Anticommutation bounds for the Kitaev model in a field on an 11-site fragment of the honeycomb lattice

With Pauli matrices X, Y, Z on 11 sites, H is the sum of
3XᵢXⱼ on i–j = 1–4, 3–6, 5–8, 7–10
YᵢYⱼ on i–j = 2–5, 3–4, 6–9, 10–11
2ZᵢZⱼ on i–j = 4–7, 5–6, 9–10
−Zᵢ on every site
Bound its lowest eigenvalue E₀.

Bounds, including those on the stars' eigenvalues, are rounded outwards (lower ones down, upper ones up). Percentages come from the printed bounds.

The 22 terms alone give E₀ ≥ −4×3 − 15×1 − 3×2 = −33. If strings P anticommute in pairs, (Σ cP)² = Σ c². Split H into such groups, and add up their minima:
  3X₁X₄ + Y₃Y₄ + 2Z₄Z₇ ≥ −√14
  3X₃X₆ + Y₆Y₉ + 2Z₅Z₆ ≥ −√14
  3X₅X₈ + Y₂Y₅ − Z₅ ≥ −√11
  3X₇X₁₀ + Y₁₀Y₁₁ + 2Z₉Z₁₀ ≥ −√14
  the 10 terms left, one by one, ≥ −10
So E₀ ≥ −3×√14 − √11 − 10×1 ≥ −24.542.

Halving some terms between two groups does better:
  1.5X₁X₄ + 0.5Y₃Y₄ + 2Z₄Z₇ ≥ −√6.5
  1.5X₁X₄ − Z₄ ≥ −√3.25
  1.5X₃X₆ + 0.5Y₃Y₄ − Z₃ ≥ −√3.5
  1.5X₃X₆ + 0.5Y₆Y₉ − Z₆ ≥ −√3.5
  1.5X₅X₈ + 0.5Y₂Y₅ + 2Z₅Z₆ ≥ −√6.5
  1.5X₅X₈ + 0.5Y₂Y₅ − Z₅ ≥ −√3.5
  1.5X₇X₁₀ + 0.5Y₁₀Y₁₁ + 2Z₉Z₁₀ ≥ −√6.5
  1.5X₇X₁₀ + 0.5Y₁₀Y₁₁ − Z₁₀ ≥ −√3.5
  0.5Y₆Y₉ − Z₉ ≥ −√1.25
  the 5 terms left, one by one, ≥ −5
So E₀ ≥ −3×√6.5 − √3.25 − 4×√3.5 − √1.25 − 5×1 ≥ −23.053.

Or split H into stars, each with the field on a site and half of each of its bonds. Their lowest eigenvalues are at least −1.803 for {1,8}, −1.119 for {2,11}, −1.871 for {3}, −2.55 for {4,5,6,10}, −2.501 for {7} and −2.062 for {9}, so E₀ ≥ −22.478.

From above, take a stabilizer state with Z₂ = Z₉ = Z₁₁ = +1 and X₁X₄ = X₃X₆ = X₅X₈ = X₇X₁₀ = −1. The other 15 terms average 0, as each anticommutes with one of these (Y₂Y₅ with Z₂, Y₃Y₄ with X₁X₄, Y₆Y₉ with Z₉, Y₁₀Y₁₁ with Z₁₁, Z₄Z₇ with X₁X₄, Z₅Z₆ with X₃X₆, Z₉Z₁₀ with X₇X₁₀, Z₁ with X₁X₄, …). So E₀ ≤ −4×3 − 3×1 = −15.

A Lanczos vector on 2048 states certifies E₀ ≤ −17.52896. Relative to that upper bound, the groups are 32% off, the stars 28% and the stabilizer state 14%. A moment bound minimizes ⟨H⟩ requiring only ⟨O†O⟩ ≥ 0, for O in the span of 1 and:
  the 33 single Paulis (98 moments after symmetry): E₀ ≥ −23.587, 35% off
  the 22 terms, knowing only which anticommute (Lovász): E₀ ≥ −21.942, 25% off
  the terms, with their true products (213 moments): E₀ ≥ −18.574, 6.0% off
  + all strings on a site or bond (792 moments, 0.4 s): E₀ ≥ −17.834, 1.7% off
  + products of touching terms (1010 moments, 0.7 s): E₀ ≥ −17.680, 0.86% off

Uncertified means of each type of term:
term | Lovász | last relaxation | a ground state
XX | −0.640 | −0.819 | −0.835
YY | −0.225 | −0.286 | −0.263
ZZ | −0.748 | −0.344 | −0.266
Z | 0.807 | 0.422 | 0.441